Order of two Bloch levels at k = (1/2, 0, 1/2) in a rhombohedral lattice with space group R32

A particle in the infinite continuum has H = −∇² + V, with

V = 0.2 C₁ − 0.1 C₂ + 0.05 C₃
C₁ = cos 3z
C₂ = cos(x − 2z) + cos(y + 2z) + cos(x − y + 2z)
C₃ = sin(2x − y) − sin(x − 2y) − sin(x + y)

The coordinates are the phases bᵢ·r of the conventional cell's reciprocal basis, so ∇² = ∂x² + ∂x∂y + ∂y² + 0.1∂z², with energies in units of ħ²b₁²/2m. Reciprocal vectors G = (h, j, l) have integer entries with j + l − h divisible by 3, and |G|² = h² + hj + j² + 0.1l².

At Bloch vector k = (1/2, 0, 1/2), sector A is odd under (x, y, z) → (−x, −x + y, −z). Sector B is even under (−x, −x + y, −z). Bound their lowest levels, E_A and E_B, and Δ = E_B − E_A.

Bounds are rounded outwards (lower ones down, upper ones up), and each term in a sum's upper bound is rounded up. Percentages, and bounds on Δ for this V, come from the printed numbers.

Term by term V ≥ −(0.2×1 + 0.1×3 + 0.05×3) = −0.65, and subdividing the cell proves V ≥ v = −0.501.

Sector A has symmetrized waves of kinetic energy 0.275, 0.875, 0.975, …, of which nine are needed.

function | kinetic energy t | mean square
f₁ = sin(x/2 + z/2) | 0.275 | 1/2
f₂ = sin(x/2 − 5z/2) | 0.875 | 1/2
f₃ = cos(x/2 − y) sin(3z/2) | 0.975 | 1/4
f₄ = sin(x/2 + 7z/2) | 1.475 | 1/2
f₅ = cos(3x/2 − y − z/2) − cos(x/2 + y − z/2) | 1.775 | 1
f₆ = sin(3x/2 − y + 5z/2) + sin(x/2 + y + 5z/2) | 2.375 | 1
f₇ = sin(3x/2 − 3z/2) | 2.475 | 1/2
f₈ = cos(3x/2 − 2y + z/2) − cos(x/2 − 2y − z/2) | 3.275 | 1
f₉ = cos(5x/2 − y + z/2) − cos(3x/2 + y + z/2) | 4.775 | 1

C₁f₁ = (1/2) f₂ + (1/2) f₄
C₂f₁ = −(1/2) f₂ − f₃ + (1/2) f₆ + (1/2) f₇
C₃f₁ = (1/2) f₅ + (1/2) f₈ − (1/2) f₉
Vf₁ = 0.15 f₂ + 0.1 f₃ + 0.1 f₄ + 0.025 f₅ − 0.05 f₆ − 0.05 f₇ + 0.025 f₈ − 0.025 f₉

So f₁ has energy θ = 0.275, and squared couplings (after normalization) w₂ = 0.15² = 0.0225, w₃ = 0.1²/2 = 0.005, w₄ = 0.1² = 0.01, w₅ = 0.025²×2 = 0.00125, w₆ = 0.05²×2 = 0.005, w₇ = 0.05² = 0.0025, w₈ = 0.025²×2 = 0.00125 and w₉ = 0.025²×2 = 0.00125. Orthogonal to f₁, H ≥ t + v ≥ 0.875 − 0.501 = 0.374. By the Schur complement, any E below 0.374 with Σ w/(t + v − E) ≤ θ − E is a lower bound. At E = 0.14 the sum is 0.0225/0.234 + 0.005/0.334 + 0.01/0.834 + 0.00125/1.134 + 0.005/1.734 + 0.0025/1.834 + 0.00125/2.634 + 0.00125/4.134 ≤ 0.097 + 0.015 + 0.012 + 0.002 + 0.003 + 0.002 + 0.001 + 0.001 = 0.133, and θ − E = 0.135, so E_A ≥ 0.14. Temple's inequality, with variance Σw = 0.04875 and the second level at least 0.374, gives 0.275 − 0.04875/0.099 ≥ −0.22. V averages 0 in f₂, so f₁ + u f₂ has energy (0.275 + 0.3 u + 0.875 u²)/(1 + u²), and u = −0.24 gives E_A ≤ 0.24.

Sector B starts at t = 0.275, 0.875, 0.975, …, of which nine are needed.

function | t | mean square
g₁ = cos(x/2 + z/2) | 0.275 | 1/2
g₂ = cos(x/2 − 5z/2) | 0.875 | 1/2
g₃ = cos(x/2 − y) cos(3z/2) | 0.975 | 1/4
g₄ = cos(x/2 + 7z/2) | 1.475 | 1/2
g₅ = sin(3x/2 − y − z/2) − sin(x/2 + y − z/2) | 1.775 | 1
g₆ = cos(3x/2 − y + 5z/2) + cos(x/2 + y + 5z/2) | 2.375 | 1
g₇ = cos(3x/2 − 3z/2) | 2.475 | 1/2
g₈ = sin(3x/2 − 2y + z/2) + sin(x/2 − 2y − z/2) | 3.275 | 1
g₉ = sin(5x/2 − y + z/2) − sin(3x/2 + y + z/2) | 4.775 | 1

C₁g₁ = (1/2) g₂ + (1/2) g₄
C₂g₁ = (1/2) g₂ + g₃ + (1/2) g₆ + (1/2) g₇
C₃g₁ = (1/2) g₅ − (1/2) g₈ + (1/2) g₉
Vg₁ = 0.05 g₂ − 0.1 g₃ + 0.1 g₄ + 0.025 g₅ − 0.05 g₆ − 0.05 g₇ − 0.025 g₈ + 0.025 g₉

Here θ = 0.275, and w₂ = 0.05² = 0.0025, w₃ = 0.1²/2 = 0.005, w₄ = 0.1² = 0.01, w₅ = 0.025²×2 = 0.00125, w₆ = 0.05²×2 = 0.005, w₇ = 0.05² = 0.0025, w₈ = 0.025²×2 = 0.00125 and w₉ = 0.025²×2 = 0.00125. E must stay below 0.875 − 0.501 = 0.374. At E = 0.219 the sum is 0.0025/0.155 + 0.005/0.255 + 0.01/0.755 + 0.00125/1.055 + 0.005/1.655 + 0.0025/1.755 + 0.00125/2.555 + 0.00125/4.055 ≤ 0.0162 + 0.0197 + 0.0133 + 0.0012 + 0.0031 + 0.0015 + 0.0005 + 0.0004 = 0.0559, and θ − E = 0.056, so E_B ≥ 0.219. Temple's inequality, with variance Σw = 0.02875, gives 0.275 − 0.02875/0.099 ≥ −0.016. V averages 0 in g₄, so g₁ + u g₄ has energy (0.275 + 0.2 u + 1.475 u²)/(1 + u²), and u = −0.083 gives E_B ≤ 0.267.

So far −0.021 ≤ Δ ≤ 0.127, which leaves the order open. Now let P project on a sector's n functions of least kinetic energy, listed above or not. Ritz's upper bound ignores the rest. Schur's lower bound keeps the couplings to them, but lowers V to −0.501 among them. Aronszajn's lowers W = V + 0.501 ≥ 0 to WP(PWP)⁻¹PW, and also bounds the second level, which Temple's inequality needs.

sector | n | Ritz (upper) | Schur | Aronszajn | Temple | (upper − best lower)/splitting | time
A | 1 | 0.28 | 0.14 | 0.16 | −0.02 | 346% | 6 ms
A | 4 | 0.233 | 0.210 | 0.212 | 0.192 | 60% | 8 ms
A | 9 | 0.2202 | 0.2172 | 0.2172 | 0.2091 | 8.6% | 9 ms
A | 20 | 0.21810 | 0.21767 | 0.21767 | 0.21532 | 1.2% | 12 ms
A | 44 | 0.2177165 | 0.2177126 | 0.2177126 | 0.2176739 | 0.011% | 19 ms
A | 98 | 0.21771288 | 0.21771285 | 0.21771285 | 0.21771241 | 8.6×10⁻⁵% | 53 ms
B | 1 | 0.275 | 0.219 | 0.224 | 0.021 | 147% | 6 ms
B | 4 | 0.265 | 0.246 | 0.246 | 0.230 | 55% | 6 ms
B | 9 | 0.2544 | 0.2520 | 0.2520 | 0.2455 | 6.9% | 8 ms
B | 20 | 0.25277 | 0.25240 | 0.25240 | 0.25037 | 1.1% | 10 ms
B | 44 | 0.2524423 | 0.2524397 | 0.2524397 | 0.2524138 | 0.0075% | 20 ms
B | 98 | 0.25243996 | 0.25243993 | 0.25243993 | 0.25243957 | 8.6×10⁻⁵% | 39 ms

Hence 0.03472705 ≤ Δ ≤ 0.03472711, and A is lower. Among all the levels at this k (uncertified), E_A is band 1 and E_B is band 2.

First-order perturbation theory gives Δ = 0, missing the splitting. Second order gives 0.275 − 0.0225/0.6 − 0.005/0.7 − 0.01/1.2 − 0.00125/1.5 − 0.005/2.1 − 0.0025/2.2 − 0.00125/3 − 0.00125/4.5 ≈ 0.21698 for A, which is provably too low, by about 2.1% of |Δ|. For B it gives 0.275 − 0.0025/0.6 − 0.005/0.7 − 0.01/1.2 − 0.00125/1.5 − 0.005/2.1 − 0.0025/2.2 − 0.00125/3 − 0.00125/4.5 ≈ 0.25031, which is provably too low, by about 6.1% of |Δ|.

With λV in place of V, the two unrounded second-order sums predict Δ ≈ 0.03333 λ².

λ | predicted | certified Δ
−1 | 0.0333 | [0.0265, 0.0266]
0.25 | 0.00208 | [0.00214, 0.00215]
0.5 | 0.00833 | [0.00869, 0.00870]
1 | 0.0333 | [0.0347, 0.0348]
2 | 0.133 | [0.128, 0.129]
4 | 0.533 | [0.393, 0.394]